Choosing operators to bound an ionization energy: 5 electrons in 4 orbitals of CH₃S···Cl···H with Cl 2.17 Å from S and 2.53 Å from H7

The reacting complex CH₃S···Cl···H, with Cl 2.17 Å from S and 2.53 Å from H7, in a straight line. We keep 5 electrons in 4 delocalized ROHF/cc-pVDZ orbitals of the doublet, named by their main parts, and freeze the other 38. Filled in the mean field: 1 = s(S) + σ(Cl–S), 2 = s(S) − σ(Cl–S). Half filled: 3 = s(H7). Empty: 4 = σ*(Cl–S).

Let a_p and b_p remove an up and a down electron from orbital p, and E_pq = a_p†a_q + b_p†b_q. Then H = Σ h_pq E_pq + ½ Σ (pq|rs) (E_pq E_rs − δ_qr E_ps) is defined by these rounded integrals, with h_pq = h_qp and (pq|rs) = (qp|rs) = (rs|pq). Any others are set to zero. That can drop small repulsion integrals, apart from their mean field, which we add to h. With that and the rounding, this H is only a model of the active space. Energies are in millihartree.
h11 = −2214, h22 = −1860, h33 = −1039, h44 = −1522, h12 = 17, h13 = −22, h14 = 140, h23 = 24, h24 = −22, h34 = 76
(11|11) = 506, (11|22) = 419, (11|33) = 131, (11|44) = 419, (22|22) = 419, (22|33) = 148, (22|44) = 397, (33|33) = 621, (33|44) = 163, (44|44) = 411
(12|12) = 111, (13|13) = 2, (14|14) = 71, (23|23) = 4, (24|24) = 100, (34|34) = 8
(11|12) = 19, (11|13) = 13, (11|14) = −72, (11|23) = −21, (11|24) = 32, (11|34) = −26, (22|12) = −9, (22|13) = 7, (22|23) = −17, (22|24) = −3, (22|34) = −20, (33|12) = −27, (33|13) = −10, (33|14) = 10, (33|23) = 28, (33|24) = −35, (33|34) = 50, (44|12) = −23, (44|13) = 10, (44|14) = −27, (44|23) = −15, (44|24) = −4, (44|34) = −20
(12|13) = −7, (12|14) = 2, (12|23) = −4, (12|24) = 79, (12|34) = −4, (13|14) = −7, (13|24) = −2, (13|34) = −2, (14|23) = 3, (14|24) = −22, (14|34) = 6, (23|24) = −8, (23|34) = 4, (24|34) = −8

Let E₁ be the lowest energy of this finite-basis H for 5 electrons with total spin 1/2 (sector 1), and E₂ that for 4 electrons with total spin 0 (sector 2), in the same orbitals. To bound E₂ − E₁ we need both energies from both sides. ⟨H⟩ is linear in the moments γ_pq = ⟨E_pq⟩ and Γ(pq|rs) = ⟨E_pq E_rs⟩ − δ_qr γ_ps, the spin-free one- and two-electron reduced density matrices (RDMs). As H is real, we can take the state to be real, with γ_pq = γ_qp and Γ(pq|rs) = Γ(rs|pq) = Γ(qp|sr). Minimizing ⟨H⟩ over all values of the moments that meet a chosen set of necessary conditions is a semidefinite program, and gives a lower bound (the variational 2-RDM method, or bootstrap).

Our operators are the excitations E_pq, the triplet excitations M_pq = √6 b_p†a_q, the singlet pairs S_pq = b_q a_p + b_p a_q, the triplet pairs T_pq = √6 a_q a_p, the hole pairs S† and T†, and c_p = √2 a_p and c†. The square roots only clear fractions. Averaging a state over all directions of its spin leaves γ and Γ unchanged, so we always do so, for trial states too. Then γ and Γ determine the averages of our operators' products. Normal ordering gives
⟨E_pq†E_rs⟩ = δ_pr γ_qs + Γ(qp|rs)
⟨M_pq†M_rs⟩ = 3δ_pr γ_qs − Γ(qp|rs) − 2Γ(qs|rp)
⟨S_pq†S_rs⟩ = Γ(pr|qs) + Γ(ps|qr)
⟨T_pq†T_rs⟩ = Γ(pr|qs) − Γ(ps|qr)
For holes, add 2δ_pq w_rs + 2δ_rs w_pq − δ_ps w_rq − δ_rq w_ps to each Γ(pq|rs), where w = δ − γ.

The N-representability conditions that we impose are:
- Sum rules, two for the number of electrons and one for the total spin: in sector 1, Σ γ_pp = 5, Σ_r Γ(pq|rr) = 4γ_pq and Σ Γ(pq|qp) = −4, and in sector 2, Σ γ_pp = 4, Σ_r Γ(pq|rr) = 3γ_pq and Σ_r Γ(pr|rq) = 0.
- Box bounds: 0 ≤ γ_pp ≤ 2, 0 ≤ Γ(pp|qq) ≤ 4, and any other γ is within ±1 and Γ within ±2.
- ⟨A†A⟩ ≥ 0 for each single operator A above.
- The square O†O has ⟨O†O⟩ ≥ 0 for every real combination O of the operators in a chosen basis, so that their moment matrix ⟨A†B⟩ is positive semidefinite. It has a block for each type of operator, and the constant 1 counts as type E. Complete blocks give the P (S, T), Q (S†, T†) and G (E, M) conditions.

This H is small enough to diagonalize, so we do that first. To make a trial state for each sector, we take the main kets of its exact lowest state, and optimize and round their amplitudes. Each trial state, which we don't normalize, gives an upper bound. In its kets, pq creates the singlet pair a_p†b_q† + a_q†b_p†, pp creates a_p†b_p†, and a lone p creates a_p†.
ψ₁ = 200|11 22 3⟩ − 25|11 44 3⟩ − 9|22 44 3⟩ − 5|12 44 3⟩ − 3|11 33 4⟩ − 3|11 44 2⟩ − 2|11 23 4⟩ − 2|14 22 3⟩ − |22 33 4⟩ + |22 44 1⟩
Its energy is U₁ ≈ −6273.108, and its correlation energy, counted from its first ket, is 17.1. The orbitals hold 1.99, 1.97, 1.00 and 0.04 electrons.

ψ₂ = 200|11 22⟩ + 54|11 23⟩ − 22|11 44⟩ − 13|11 24⟩ − 10|22 44⟩ + 6|13 24⟩ − 4|13 22⟩ − 3|23 44⟩ − 2|11 33⟩ − 2|12 44⟩ + 2|22 34⟩
Its energy is U₂ ≈ −5804.863, and its correlation energy, counted from the determinant of its most occupied natural orbitals, is 20. The orbitals hold 1.99, 1.84, 0.13 and 0.04 electrons. We also solve each sector with complete blocks beforehand, and use those bounds and the exact energies to decide when to stop.

Each sector's gap is its U minus its lower bound, a gain is a rise of that bound, and the window on E₂ − E₁ is the sum of the two gaps. We use one basis for both sectors. We start from 41 operators, and add 7 by a quick search in sector 1 that, after each solve, takes the candidate with the highest estimated gain per operator. That gives this basis:
Complete blocks: c, c†
Block E: 1, E11, E13, E22, E24, E31, E33, E42, E44
Block M: all but M23, M32, M34, M41 and M43
Block S: all but S12, S14 and S23
Block S†: all but S12†
Block T: T13, T24
Block T†: T13†, T24†
The bounds are then −6287.06 and −5879.4.

At each step we look for single operators or groups of up to three that would rule out either sector's minimizer, and shortlist them by cheap estimates that use the trial states. We try each candidate by solving both sectors again, and keep the one that narrows the window most per operator. Those that we show or work through are picked afterwards: the winner, the best for each sector alone, and a sample that favours the better ones. We give each with the lowest eigenvalue that its block would have at each sector's minimizer. It can gain only where that is negative. Choices are made before rounding, and ties or very near ties are broken arbitrarily. Gains, losses and computed bounds follow from the rounded gaps, so a very small gain or loss shows as zero. Moments, matrix entries, weights and other diagnostics are each rounded from unrounded values, so they can disagree in the last digits, or show as zero when small. Numbers are computed in floating point unless they are called proved. Proved bounds are rounded outwards, and their differences come from the printed numbers. By the minimizer we mean the optimal moments, taken near their analytic centre if they aren't unique.

The dual solution is a certificate: it writes ⟨H⟩ as the bound plus nonnegative terms, such as weighted squares. A term's slack is its value in ψ, so the slacks add up to the gap and show where the bound, or ψ, falls short. In a tight certificate, an operator's square can therefore have a large weight only if the operator nearly annihilates ψ. A certificate's split into squares isn't unique, so squares that we quote in different places can come from different splits.

Step 1. The gaps are 13.95 and 74.5. We try 22 candidates, and show 7.
Sector 1. Slack in each block or other part of the certificate, leaving out any that rounds to zero: single operators 0.3, E 0.7, M 6.0, S 0.3, S† 6.6, T† 0.1.
The minimizer in sector 2 has Γ(12|31) = 2 (−0.46 in ψ₂; coefficient −14 in ⟨H⟩, counting every term with this moment), γ11 = 1.86, Γ(12|21) = −1.31 and Γ(13|31) = −0.51. For O = E21 − 0.8 E31,
⟨O†O⟩ = [γ11 + Γ(12|21)] + 0.64[γ11 + Γ(13|31)] − 1.6Γ(12|31) = 0.55 + 0.86 − 3.20 = −1.79, against 2.1 in ψ₂.
add | eigenvalue in sector 1 | in sector 2 | gain in sector 1 | in sector 2
E12 | −0.18 | −2.0 | 2.79 | 35.9
E14 | −0.44 | −0.78 | 8.22 | 39.0
E21 | −0.24 | −1.4 | 6.53 | 53.9
M23 | −0.21 | −3.7 | 2.94 | 10.2
S12† | −0.15 | −1.1 | 5.39 | 10.3
T14, T34 | −0.083 | −2.9 | 0.07 | 45.5
T34 | −0.055 | −2.9 | 0.02 | 45.4
We keep E21, which moves an electron from s(S) + σ(Cl–S) to s(S) − σ(Cl–S). The new certificate in sector 2 has E21 in the square of E24 + 0.48 E21 − 0.4 E33 + 0.54 + …, with weight 172, and its cross terms with E21 supply 165 of the coefficient 280 of γ14 in ⟨H⟩.

Step 2. The gaps are 7.42 and 20.64. We try 20 candidates, and show 6.
Sector 2. Slack by part: single operators 0.2, E 4.1, M 6.0, S 2.2, S† 7.3, T 0.4, T† 0.4.
Sector 2. Terms with most slack, taking at most one from each block: the square of S23† − 0.8 S11† − 0.5 S22† + 0.39 S33† + … with weight 29 has 6; the square of M14 − 0.76 M22 − 0.65 M33 − 0.39 M44 + … with weight 44 has 5.
The minimizer in sector 1 has Γ(24|43) = 0.04 (0.00 in ψ₁; coefficient −16 in ⟨H⟩) and Γ(23|44) = −0.026 (0.004 in ψ₁; coefficient −30 in ⟨H⟩). For A = T24, B = T34, C = T14 and D = T12,
⟨A†A⟩ = Γ(22|44) − Γ(24|42) = 0.04155
⟨A†B⟩ = Γ(23|44) − Γ(24|43) = −0.06132, ⟨B†B⟩ = Γ(33|44) − Γ(34|43) = 0.10867
⟨A†C⟩ = Γ(12|44) − Γ(14|42) = 0.03255, ⟨B†C⟩ = Γ(13|44) − Γ(14|43) = −0.0018, ⟨C†C⟩ = Γ(11|44) − Γ(14|41) = 0.1449
⟨A†D⟩ = Γ(12|24) − Γ(14|22) = −0.022, ⟨B†D⟩ = Γ(13|24) − Γ(14|23) = 0.160, ⟨C†D⟩ = Γ(11|24) − Γ(12|41) = 0.057, ⟨D†D⟩ = Γ(11|22) − Γ(12|21) = 5.82
So O = A + 0.6B − 0.2C − 0.01D has ⟨O†O⟩ = −0.00037, against 0.039 in ψ₁.
add | eigenvalue 1 | eigenvalue 2 | gain 1 | gain 2
E34 | −0.065 | −0.29 | 0.67 | 0.63
M34 | −0.082 | −0.28 | 0.94 | 1.29
M41 | −0.058 | −0.14 | 2.74 | 5.50
S23 | −0.14 | −0.35 | 1.24 | 4.16
S12† | −0.053 | −0.30 | 2.64 | 5.80
T12, T14, T34 | −0.00085 | −0.69 | 0.00 | 2.71
We keep S12†, which puts a singlet pair into s(S) + σ(Cl–S) and s(S) − σ(Cl–S). Since S12† puts an electron into the nearly full s(S) + σ(Cl–S), it nearly annihilates ψ₂, and its square averages to only 0.0023 there. The new certificate in sector 2 has S12† in the square of S12† − 0.61 S11† + 0.28 S14† − 0.11 S13† + …, with weight 96, and its cross terms with S12† supply −20 of the coefficient −42 of Γ(11|23) in ⟨H⟩.

Step 3. The gaps are 4.78 and 14.84. We try 24 candidates, and show 7.
The minimizer in sector 2 has Γ(24|34) = 0.10 (−0.05 in ψ₂; coefficient −16 in ⟨H⟩), Γ(22|23) = 0.58 (0.46 in ψ₂; coefficient −34 in ⟨H⟩), Γ(22|22) = 1.51, Γ(22|33) = 0.23, Γ(23|32) = 0.19, Γ(24|24) = −0.21 and Γ(44|44) = 0.05. For O = S23 − S44 − 0.5 S22,
⟨O†O⟩ = [Γ(22|33) + Γ(23|32)] + 2Γ(44|44) + 0.5Γ(22|22) − 4Γ(24|34) − 2Γ(22|23) + 2Γ(24|24) = 0.42 + 0.10 + 0.76 − 0.40 − 1.16 − 0.42 = −0.70, against 0.065 in ψ₂.
add | eigenvalue 1 | eigenvalue 2 | gain 1 | gain 2
E14 | −0.037 | −0.10 | 1.72 | 3.68
E32, E34, E43 | −0.058 | −0.17 | 2.26 | 3.79
E41 | −0.0017 | −0.0067 | 0.23 | 1.04
E43 | −0.034 | −0.15 | 1.52 | 1.95
M23 | −0.064 | −0.072 | 1.69 | 0.78
S23 | −0.13 | −0.33 | 1.43 | 3.68
T12† | −0.056 | −0.084 | 2.29 | 0.80
We keep E14, which moves an electron from σ*(Cl–S) to s(S) + σ(Cl–S). Since E14 puts an electron into the nearly full s(S) + σ(Cl–S), it nearly annihilates ψ₂, and its square averages to only 0.0069 there. The new certificate in sector 2 has E14 in the square of E14 − 0.39 E24 + 0.22 E21 + 0.31 + …, with weight 100, and its cross terms with E14 supply 62 of the coefficient 280 of γ14 in ⟨H⟩.

Step 4. The gaps are 3.06 and 11.16. We try 17 candidates, and show 7.
Sector 2. Terms with most slack: the square of S11† − 0.95 S23† + 0.8 S22† − 0.57 S12† + … with weight 25 has 4.0; the square of E24 − 0.66 E14 − 0.31 E33 + 0.16 E42 + … with weight 122 has 1.9.
Sector 2. The off-diagonal moments that lower the minimizer's energy most, relative to ψ₂, are Γ(11|23) = 1.12 (0.91 in ψ₂; coefficient −42 in ⟨H⟩), Γ(12|24) = −0.06 (−0.01 in ψ₂; coefficient 158 in ⟨H⟩) and Γ(14|14) = −0.17 (−0.10 in ψ₂; coefficient 71 in ⟨H⟩).
The minimizer in sector 2 has Γ(24|34) = 0.13 (−0.05 in ψ₂; coefficient −16 in ⟨H⟩), Γ(22|22) = 1.57, Γ(22|23) = 0.56, Γ(22|33) = 0.19, Γ(23|32) = 0.19, Γ(24|24) = −0.22 and Γ(44|44) = 0.05. For O = S23 − S44 − 0.4 S22,
⟨O†O⟩ = [Γ(22|33) + Γ(23|32)] + 2Γ(44|44) + 0.32Γ(22|22) − 4Γ(24|34) − 1.6Γ(22|23) + 1.6Γ(24|24) = 0.38 + 0.10 + 0.50 − 0.52 − 0.90 − 0.35 = −0.79, against 0.016 in ψ₂.
add | eigenvalue 1 | eigenvalue 2 | gain 1 | gain 2
E32 | −0.00045 | −0.0064 | 0.02 | 0.31
M23 | −0.052 | −0.031 | 1.16 | 0.51
M43 | −0.070 | −0.53 | 1.09 | 2.04
S12 | −0.0059 | −0.055 | 0.21 | 0.61
S14 | −0.0033 | −0.0089 | 0.11 | 0.16
S23 | −0.089 | −0.37 | 1.15 | 3.53
T34† | −0.00033 | −0.10 | 0.00 | 0.61
We keep S23, which takes a singlet pair from s(S) − σ(Cl–S) and s(H7). To see why S23 and S22 go together, note that S23|11 23⟩ = S22|11 22⟩. These kets have amplitudes 54 and 200 in ψ₂, so they cancel in S23 − 0.27 S22. Its square averages to 0.0026 in ψ₂, against 0.25 for S23 alone. The new certificate in sector 2 has S23 in the square of S33 + 0.79 S23 − 0.27 S22 − 0.26 S44 + …, with weight 31, and its cross terms with S23 supply −26 of the coefficient −34 of Γ(22|23) in ⟨H⟩.

Step 5. The gaps are 1.914 and 7.63. We try 24 candidates, and show 10.
Sector 2. Terms with most slack: the square of E24 − 0.34 E14 + 0.29 E21 + 0.27 + … with weight 176 has 1.7; the square of S11† − 0.79 S12† + 0.35 S22† + 0.15 S44† + … with weight 92 has 1.2; the square of M22 + 0.88 M33 + 0.81 M44 + 0.78 M12 + … with weight 43 has 0.7.
The minimizer in sector 2 has Γ(14|33) = −0.047 (−0.013 in ψ₂; coefficient 20 in ⟨H⟩) and Γ(14|14) = −0.16 (−0.10 in ψ₂; coefficient 71 in ⟨H⟩). For A = E14, B = E33 and C = E41,
⟨A†A⟩ = γ44 + Γ(14|41) = 0.0220
⟨A†B⟩ = Γ(14|33) = −0.047, ⟨B†B⟩ = γ33 + Γ(33|33) = 0.189
⟨A†C⟩ = Γ(14|14) = −0.162, ⟨B†C⟩ = Γ(14|33) = −0.05, ⟨C†C⟩ = γ11 + Γ(14|41) = 1.95
So O = A + 0.3B + 0.1C has ⟨O†O⟩ = −0.0051, against 0.0095 in ψ₂.
add | eigenvalue 1 | eigenvalue 2 | gain 1 | gain 2
E12 | −0.0056 | −0.021 | 0.209 | 2.39
E23 | −0.0056 | −0.047 | 0.123 | 0.84
E32, E34, E41 | −0.013 | −0.045 | 0.689 | 2.84
E34, E41 | −0.0090 | −0.045 | 0.585 | 2.78
E41 | −0.0047 | −0.018 | 0.523 | 2.33
M34, M41, M43 | −0.022 | −0.11 | 1.120 | 2.29
M41 | −0.014 | −0.026 | 0.645 | 0.61
M43 | −0.0037 | −0.060 | 0.126 | 0.36
T23† | −0.0047 | −0.0078 | 0.030 | 0.15
T34† | −0.0019 | −0.078 | 0.015 | 0.45
We keep E41, which moves an electron from s(S) + σ(Cl–S) to σ*(Cl–S). Note that E14|22 44⟩ = E41|11 22⟩. These kets have amplitudes −10 and 200 in ψ₂, so they cancel in E14 + 0.05 E41. Its square averages to 0.0019 in ψ₂, against 0.0069 for E14 alone. The new certificate in sector 2 has E41 in the square of E14 − 0.96 E24 + 0.33 E33 + 0.11 E41 + …, with weight 97, and its cross terms with E41 supply 20 of the coefficient 71 of Γ(14|14) in ⟨H⟩.

Step 6. The gaps are 1.391 and 5.30. We try 24 candidates, and show 7.
Sector 1. Slack by part: E 0.18, M 0.37, S 0.55, S† 0.26, T† 0.03.
Sector 1. Terms with most slack: the square of S44 − 0.48 S33 − 0.38 S34 + 0.14 S24 + … with weight 29 has 0.40; the square of M11 + 0.63 M24 + 0.35 M13 − 0.16 M12 + … with weight 64 has 0.22.
The minimizer in sector 2 has Γ(12|31) = −0.52 (−0.46 in ψ₂; coefficient −14 in ⟨H⟩) and γ22 = 1.80 (1.84 in ψ₂). For A = E12, B = E13, C = E21 and D = E31,
⟨A†A⟩ = γ22 + Γ(12|21) = 0
⟨A†B⟩ = γ23 + Γ(12|31) = −0.009, ⟨B†B⟩ = γ33 + Γ(13|31) = 0.024
⟨A†C⟩ = Γ(12|12) = 0.010, ⟨B†C⟩ = Γ(12|13) = 0.011, ⟨C†C⟩ = γ11 + Γ(12|21) = 0.178
⟨A†D⟩ = Γ(12|13) = 0.011, ⟨B†D⟩ = Γ(13|13) = 0.00, ⟨C†D⟩ = Γ(12|31) = −0.52, ⟨D†D⟩ = γ11 + Γ(13|31) = 1.83
So O = A + 0.4B − 0.4C − 0.1D has ⟨O†O⟩ = −0.012, against 0.0072 in ψ₂.
add | eigenvalue 1 | eigenvalue 2 | gain 1 | gain 2
E12 | −0.0018 | −0.016 | 0.039 | 1.66
E12, E43 | −0.0046 | −0.054 | 0.209 | 2.73
E34 | −0.0035 | −0.031 | 0.062 | 0.45
M34, M41, M43 | −0.020 | −0.077 | 0.766 | 1.42
M41, M43 | −0.019 | −0.056 | 0.747 | 0.46
T12† | −0.0087 | −0.014 | 0.179 | 0.09
T14† | −0.00061 | −0.016 | 0.003 | 0.24
We keep E12, which moves an electron from s(S) − σ(Cl–S) to s(S) + σ(Cl–S).

Step 7. The gaps are 1.352 and 3.64. We try 22 candidates, and show 10.
Sector 2. Off the diagonal, the energy is lowered most by Γ(12|24) = −0.035 (−0.013 in ψ₂; coefficient 158 in ⟨H⟩), Γ(11|23) = 0.99 (0.91 in ψ₂; coefficient −42 in ⟨H⟩) and Γ(14|14) = −0.13 (−0.10 in ψ₂; coefficient 71 in ⟨H⟩).
The minimizer in sector 2 has Γ(12|34) = 0.049 (0.00 in ψ₂; coefficient −8 in ⟨H⟩), γ22 = 1.813 (1.844 in ψ₂), γ23 = 0.50, γ33 = 0.161, Γ(12|21) = −1.806, Γ(12|24) = −0.04, Γ(24|42) = 0.00, Γ(24|43) = 0.00 and Γ(34|43) = −0.009. For O = E12 − 0.9 E43 + 0.3 E42,
⟨O†O⟩ = [γ22 + Γ(12|21)] + 0.81[γ33 + Γ(34|43)] + 0.09[γ22 + Γ(24|42)] − 1.8Γ(12|34) + 0.6Γ(12|24) − 0.54[γ23 + Γ(24|43)] = 0.007 + 0.123 + 0.163 − 0.088 − 0.024 − 0.270 = −0.089, against 0.018 in ψ₂.
add | eigenvalue 1 | eigenvalue 2 | gain 1 | gain 2
E23 | −0.0032 | −0.052 | 0.124 | 1.11
E32, E34 | −0.0062 | −0.033 | 0.145 | 0.62
E32, E34, E43 | −0.0079 | −0.054 | 0.383 | 1.57
E43 | −0.0045 | −0.053 | 0.170 | 1.07
M41 | −0.015 | −0.0034 | 0.378 | 0.05
M41, M43 | −0.020 | −0.044 | 0.752 | 0.49
S12 | −0.0073 | −0.028 | 0.281 | 0.34
T12 | 0.021 | −0.067 | 0.000 | 0.45
T14 | 0.011 | −0.016 | 0.000 | 0.23
T12† | −0.0058 | −0.0070 | 0.152 | 0.10
We keep E43, which moves an electron from s(H7) to σ*(Cl–S). Note that E43|11 23⟩ = E42|11 22⟩. These kets have amplitudes 54 and 200 in ψ₂, so they cancel in E43 − 0.27 E42. Its square averages to 0.016 in ψ₂, against 0.13 for E43 alone. The new certificate in sector 2 has E43 in the square of E13 − 0.87 E43 − 0.49 E14 + 0.14 E42 + …, with weight 26.

Step 8. The gaps are 1.182 and 2.565. We try 20 candidates, and show 7.
Sector 2. Slack by part: E 1.47, M 0.31, S 0.30, S† 0.49.
Sector 2. Terms with most slack: the square of E24 + 0.79 E12 − 0.22 E14 − 0.17 E33 + … with weight 181 has 0.9; the square of M12 + 0.88 M22 − 0.84 M14 + 0.71 M33 + … with weight 10 has 0.27; the square of S11† + 0.89 S22† − 0.49 S24† − 0.4 S12† + … with weight 23 has 0.27.
The minimizer in sector 1 has Γ(13|34) = 0.08 (0.01 in ψ₁; coefficient −4 in ⟨H⟩) and Γ(11|44) = 0.0689 (0.0657 in ψ₁). For A = M14, B = M33 and C = M41,
⟨A†A⟩ = 3γ44 − 2Γ(11|44) − Γ(14|41) = 0.0176
⟨A†B⟩ = −2Γ(13|34) − Γ(14|33) = −0.152, ⟨B†B⟩ = 3γ33 − 3Γ(33|33) = 3.00
⟨A†C⟩ = −3Γ(14|14) = 0.287, ⟨B†C⟩ = −2Γ(13|34) − Γ(14|33) = −0.15, ⟨C†C⟩ = 3γ11 − 2Γ(11|44) − Γ(14|41) = 5.88
So O = A + 0.05B − 0.05C has ⟨O†O⟩ = −0.0034, against 0.011 in ψ₁.
add | eigenvalue 1 | eigenvalue 2 | gain 1 | gain 2
E23 | −0.0037 | −0.017 | 0.157 | 0.328
E32, E34 | −0.0065 | −0.0076 | 0.213 | 0.492
E34 | −0.0014 | −0.0074 | 0.042 | 0.389
M34 | −0.0033 | −0.014 | 0.037 | 0.063
M41 | −0.014 | −0.0054 | 0.386 | 0.077
M43 | −0.0037 | −0.0039 | 0.121 | 0.027
S12 | −0.0055 | −0.0059 | 0.118 | 0.169
We keep E23, which moves an electron from s(H7) to s(S) − σ(Cl–S). Note that E23|11 23⟩ = E22|11 22⟩. These kets have amplitudes 54 and 200 in ψ₂, so they cancel in E23 − 0.27 E22. Its square averages to 0.014 in ψ₂, against 0.25 for E23 alone. The new certificate in sector 2 has E23 in the square of E13 − 0.7 E23 + 0.67 E12 + 0.34 E22 + …, with weight 27, and its cross terms with E23 supply −13 of the coefficient −34 of Γ(22|23) in ⟨H⟩.

Step 9. The gaps are 1.025 and 2.237. We try 19 candidates, and show 7.
The minimizer in sector 1 has Γ(23|34) = −0.09 (−0.02 in ψ₁; coefficient 8 in ⟨H⟩) and Γ(24|43) = 0.0009 (−0.0021 in ψ₁; coefficient −16 in ⟨H⟩). For A = E24, B = E34, C = E42 and D = E32,
⟨A†A⟩ = γ44 + Γ(24|42) = 0.0338
⟨A†B⟩ = Γ(24|43) = 0.0009, ⟨B†B⟩ = γ44 + Γ(34|43) = 0.0158
⟨A†C⟩ = Γ(24|24) = −0.2452, ⟨B†C⟩ = Γ(24|34) = 0.0296, ⟨C†C⟩ = γ22 + Γ(24|42) = 1.960
⟨A†D⟩ = Γ(23|24) = 0.0196, ⟨B†D⟩ = γ24 + Γ(23|34) = −0.085, ⟨C†D⟩ = Γ(23|42) = 0.004, ⟨D†D⟩ = γ22 + Γ(23|32) = 0.98
So O = A − 0.7B + 0.14C − 0.1D has ⟨O†O⟩ = −0.0019, against 0.017 in ψ₁.
add | eigenvalue 1 | eigenvalue 2 | gain 1 | gain 2
E32, E34 | −0.0058 | −0.0070 | 0.204 | 0.492
E34 | −0.0021 | −0.0070 | 0.074 | 0.406
M41 | −0.013 | −0.0058 | 0.368 | 0.103
M43 | −0.0030 | −0.011 | 0.089 | 0.171
T12†, T23† | −0.0044 | 0.010 | 0.170 | 0.000
T14†, T23†, T34† | −0.0029 | −0.0094 | 0.051 | 0.303
T34† | −0.000003 | 0.012 | 0.000 | 0.000
We keep E34, which moves an electron from σ*(Cl–S) to s(H7).

Step 10. The gaps are 0.951 and 1.831. We try 16 candidates, and show 8.
Sector 1. Slack by part: E 0.32, M 0.37, S 0.10, S† 0.12, T† 0.04.
Sector 1. Terms with most slack: the square of M24 + 0.47 M11 + 0.2 M13 + 0.16 M22 + … with weight 27 has 0.30; the square of E24 − 0.49 E14 + 0.37 E12 + 0.19 + … with weight 137 has 0.23.
Sector 2. Terms with most slack: the square of E12 + 0.93 E24 − 0.65 E14 − 0.25 E33 + … with weight 89 has 0.66; the square of S44 − 0.86 S33 + 0.58 S24 − 0.38 S34 + … with weight 31 has 0.17.
The minimizer in sector 1 has Γ(13|34) = 0.08 (0.01 in ψ₁; coefficient −4 in ⟨H⟩) and Γ(11|44) = 0.0677 (0.0657 in ψ₁). For A = M14, B = M33 and C = M41,
⟨A†A⟩ = 3γ44 − 2Γ(11|44) − Γ(14|41) = 0.0168
⟨A†B⟩ = −2Γ(13|34) − Γ(14|33) = −0.148, ⟨B†B⟩ = 3γ33 − 3Γ(33|33) = 3.00
⟨A†C⟩ = −3Γ(14|14) = 0.281, ⟨B†C⟩ = −2Γ(13|34) − Γ(14|33) = −0.15, ⟨C†C⟩ = 3γ11 − 2Γ(11|44) − Γ(14|41) = 5.88
So O = A + 0.05B − 0.05C has ⟨O†O⟩ = −0.0032, against 0.011 in ψ₁.
add | eigenvalue 1 | eigenvalue 2 | gain 1 | gain 2
M23 | −0.0047 | −0.010 | 0.088 | 0.062
M34 | −0.0024 | −0.0049 | 0.037 | 0.022
M41 | −0.012 | −0.0072 | 0.335 | 0.140
M43 | −0.0038 | −0.0046 | 0.097 | 0.043
S12 | −0.0034 | −0.0052 | 0.059 | 0.146
S14 | −0.00017 | −0.0037 | 0.006 | 0.140
T23† | −0.0027 | 0.010 | 0.034 | 0.000
T34† | −0.000076 | 0.011 | 0.001 | 0.000
We keep M41, which moves an electron from s(S) + σ(Cl–S) to σ*(Cl–S) and flips its spin. Note that M14|22 44 3⟩ = −M41|11 22 3⟩. These kets have amplitudes −9 and 200 in ψ₁, so they cancel in M14 − 0.045 M41. Its square averages to 0.0038 in ψ₁, against 0.016 for M14 alone. The new certificate in sector 1 has M41 in the square of M14 − 0.55 M22 − 0.3 M24 − 0.05 M41 + …, with weight 78, and its cross terms with M41 supply 25 of the coefficient 71 of Γ(14|14) in ⟨H⟩.

Step 11. The gaps are 0.616 and 1.691. We try 15 candidates, and show 8.
Sector 1. Terms with most slack: the square of M24 − 0.61 M14 + 0.26 M13 + 0.24 M22 + … with weight 38 has 0.19; the square of E24 + 0.68 E12 − 0.64 E14 − 0.69 + … with weight 126 has 0.17.
The minimizer in sector 1 has γ34 = −0.008 (−0.002 in ψ₁; coefficient 152 in ⟨H⟩). For A = T24† and B = T23†,
⟨A†A⟩ = 6 − 3γ22 − 3γ44 + Γ(22|44) − Γ(24|42) = 0.0012
⟨A†B⟩ = −3γ34 + Γ(22|34) − Γ(23|42) = 0.0130, ⟨B†B⟩ = 6 − 3γ22 − 3γ33 + Γ(22|33) − Γ(23|32) = 0.050
So O = A − 0.2B has ⟨O†O⟩ = −0.0020, against 0.00051 in ψ₁.
add | eigenvalue 1 | eigenvalue 2 | gain 1 | gain 2
M32 | −0.0026 | −0.0052 | 0.105 | 0.022
M43 | −0.0039 | −0.0053 | 0.190 | 0.047
S12 | −0.0036 | −0.0044 | 0.053 | 0.140
S12, S14 | −0.0036 | −0.0067 | 0.056 | 0.207
T12, T14, T23 | 0.010 | −0.0055 | 0.000 | 0.128
T14†, T23†, T34† | −0.0023 | −0.0055 | 0.058 | 0.128
T23† | −0.0021 | 0.012 | 0.036 | 0.000
T34† | −0.000064 | 0.012 | 0.002 | 0.000
We keep M43, which moves an electron from s(H7) to σ*(Cl–S) and flips its spin.

Step 12. The gaps are 0.426 and 1.644. We try 14 candidates, and show 10.
Sector 2. Slack by part: E 1.15, M 0.10, S 0.19, S† 0.20.
The minimizer in sector 2 has Γ(13|43) = 0.0029 (0.0000 in ψ₂; coefficient −4 in ⟨H⟩) and Γ(23|33) = −0.011 (−0.005 in ψ₂; coefficient 56 in ⟨H⟩). For A = S33, B = S14 and C = S23,
⟨A†A⟩ = 2Γ(33|33) = 0.0020
⟨A†B⟩ = 2Γ(13|43) = 0.0058, ⟨B†B⟩ = Γ(11|44) + Γ(14|41) = 0.026
⟨A†C⟩ = 2Γ(23|33) = −0.0223, ⟨B†C⟩ = Γ(12|43) + Γ(13|42) = −0.004, ⟨C†C⟩ = Γ(22|33) + Γ(23|32) = 0.30
So O = A − 0.2B + 0.07C has ⟨O†O⟩ = −0.00082, against 0.0016 in ψ₂.
add | eigenvalue 1 | eigenvalue 2 | gain 1 | gain 2
E32 | −0.0010 | −0.00095 | 0.086 | 0.046
M23 | −0.0028 | −0.013 | 0.066 | 0.243
M23, M32, M34 | −0.0045 | −0.015 | 0.160 | 0.387
M32 | −0.0023 | −0.0065 | 0.121 | 0.053
M34 | −0.0013 | −0.0095 | 0.021 | 0.081
S12 | −0.0010 | −0.0039 | 0.004 | 0.130
S14 | −0.000006 | −0.0026 | 0.001 | 0.088
T14†, T23† | −0.0010 | −0.0026 | 0.004 | 0.032
T14†, T23†, T34† | −0.0010 | −0.0039 | 0.007 | 0.088
T23† | −0.00091 | 0.012 | 0.003 | 0.000
We keep M23, which moves an electron from s(H7) to s(S) − σ(Cl–S) and flips its spin.

With 12 operators added, the gaps are 0.360 and 1.401. We stop here, because little is left to gain in this way. Complete blocks would leave 0.223 and 0.929. This is what each of the earlier choices is now worth:
operators | loss in sector 1 if removed | in sector 2
E21 | 0.028 | 0.366
S12† | 0.021 | 0.588
E14 | 0.192 | 1.77
S23 | 0.009 | 0.482
E41 | 0.086 | 0.900
E12 | 0.031 | 1.160
E43 | 0.034 | 0.259
E23 | 0.092 | 0.349
E34 | 0.084 | 0.204
M41 | 0.442 | 0.311
M43 | 0.149 | 0.181

The sum-of-squares certificate for the conditions that we chose, rounded to rational numbers and verified in exact arithmetic, proves E₁ ≥ −6273.468. These are some of its main squares:
weight | operator | slack
118 | M14 − 0.37 M22 − 0.19 M24 + 0.1 M11 + … | 0.035
115 | E22 + 0.92 E44 + 0.82 E11 − 3.65 + … | 0.018
57 | S11† + 0.68 S22† + 0.18 S24† + 0.13 S44† + … | 0.009
55 | M24 − 0.36 M12 + 0.19 M11 − 0.12 M42 + … | 0.112

The sum-of-squares certificate for the conditions that we chose, rounded to rational numbers and verified in exact arithmetic, proves E₂ ≥ −5806.265. These are some of its main squares:
weight | operator | slack
189 | E24 + 0.29 E12 + 0.18 E21 − 0.18 E14 + … | 0.42
85 | S11† + 0.49 S22† + 0.29 S12† + 0.13 S23† + … | 0.07
48 | S12† + 0.44 S24† − 0.36 S22† − 0.33 S23† + … | 0.04
43 | S44 + 0.37 S24 + 0.16 S22 − 0.11 S23 + … | 0.07

With the trial states, we have proved −6273.468 ≤ E₁ ≤ −6273.107 and −5806.265 ≤ E₂ ≤ −5804.863, and so 466.842 ≤ E₂ − E₁ ≤ 468.605. In particular, sector 1 is the lower. This holds for this rounded H, and is not a bound for the real molecule. Our earlier diagonalization gave E₂ − E₁ ≈ 468.232.